Four particles with a power-law potential in two dimensions: the lowest level of each permutation symmetry

Four particles of equal mass move in the two-dimensional continuum at zero total momentum, with H = Σpᵢ²/2m + Σv(rᵢⱼ) over 6 pairs and v(r) = r⁴. Units are ħ = m = 1. Functions of their positions are sorted by Young diagrams, from the symmetric [4] to the antisymmetric [1,1,1,1]. Bound the bottom E of the spectrum for each diagram. Which orderings follow?

Bounds and ranges are rounded outwards (lower ends down, upper ends up); error margins can move even an exact value by one in its last digit. Gaps come from the printed numbers.

Pairs. At zero total momentum H is the sum over pairs of ap² + v with a = 2/4 (Hall–Post), so an even pair is above that operator's lowest even level, and an odd pair above its lowest odd one. These are at least 1.477 and 3.398. On average, even pairs outnumber odd ones by the diagram's content, Σ(column − row).
Stars. H is also half the sum, over each choice of a central particle, of the others moving independently around it in ap² + v with a = 1/3 (Lévy-Leblond). They must fill its levels as if each column of the diagram were one kind of fermion. Let Fₙ be the sum of the lowest n states; labels such as 1p count the levels within a partial wave. A column of length n then contributes [(4 − n)Fₙ + nFₙ₋₁]/2. The lowest states are at or above 1.127 (1s) and 2.593 (1p ×2).
diagram | content | even, odd pairs | pairs: E ≥
[4] | 6 | 6, 0 | 8.86
[3,1] | 2 | 4, 2 | 12.70
[2,2] | 0 | 3, 3 | 14.62
[2,1,1] | −2 | 2, 4 | 16.54
[1,1,1,1] | −6 | 0, 6 | 20.38
Stars beat pairs for none of these; for [1,1,1,1] they give 2 F₃ ≥ 12.62.

Upper bounds come from one determinant for each column, a product that has exactly that symmetry because the columns fill nested sets of oscillator orbitals, the lowest being exp(−r²/2s), filled in the order x, y, xx, xy, …. With Q quanta, their internal kinetic energy is (Q + 3)/2s, and their potential energy is a sum of Talmi integrals Iₖ, the means of v in the densities r²ᵏ exp(−r²/2s). As v is convex in r², any tangent α + λr² lies below it, and that solvable problem bounds E from the same side (envelope theory). The gap to the best lower bound is relative to the trial state's kinetic energy.
diagram | Q | ⟨V⟩ | s | E ≤ | envelope: E ≥ | gap
[4] | 0 | 6I₀ | 0.25 | 9.01 | 7.14 | 2.5%
[3,1] | 1 | 4I₀ + 2I₁ | 0.232 | 12.93 | 10.48 | 2.7%
[2,2] | 2 | (11/4)I₀ + (5/2)I₁ + (3/4)I₂ | 0.22 | 17.08 | 14.11 | 22%
[2,1,1] | 2 | 2I₀ + 4I₁ | 0.223 | 16.79 | 14.11 | 2.2%
[1,1,1,1] | 4 | (25/4)I₁ − (5/2)I₂ + (9/4)I₃ | 0.203 | 25.90 | 22.10 | 22%

What follows. The bounds order 9 of the 10 pairs of diagrams, through chains of these steps: [4] is below [3,1]; [3,1] is below [2,2] and [2,1,1]; [2,2] and [2,1,1] are below [1,1,1,1]. The step from [4] to [3,1] costs between 3.69 and 4.07.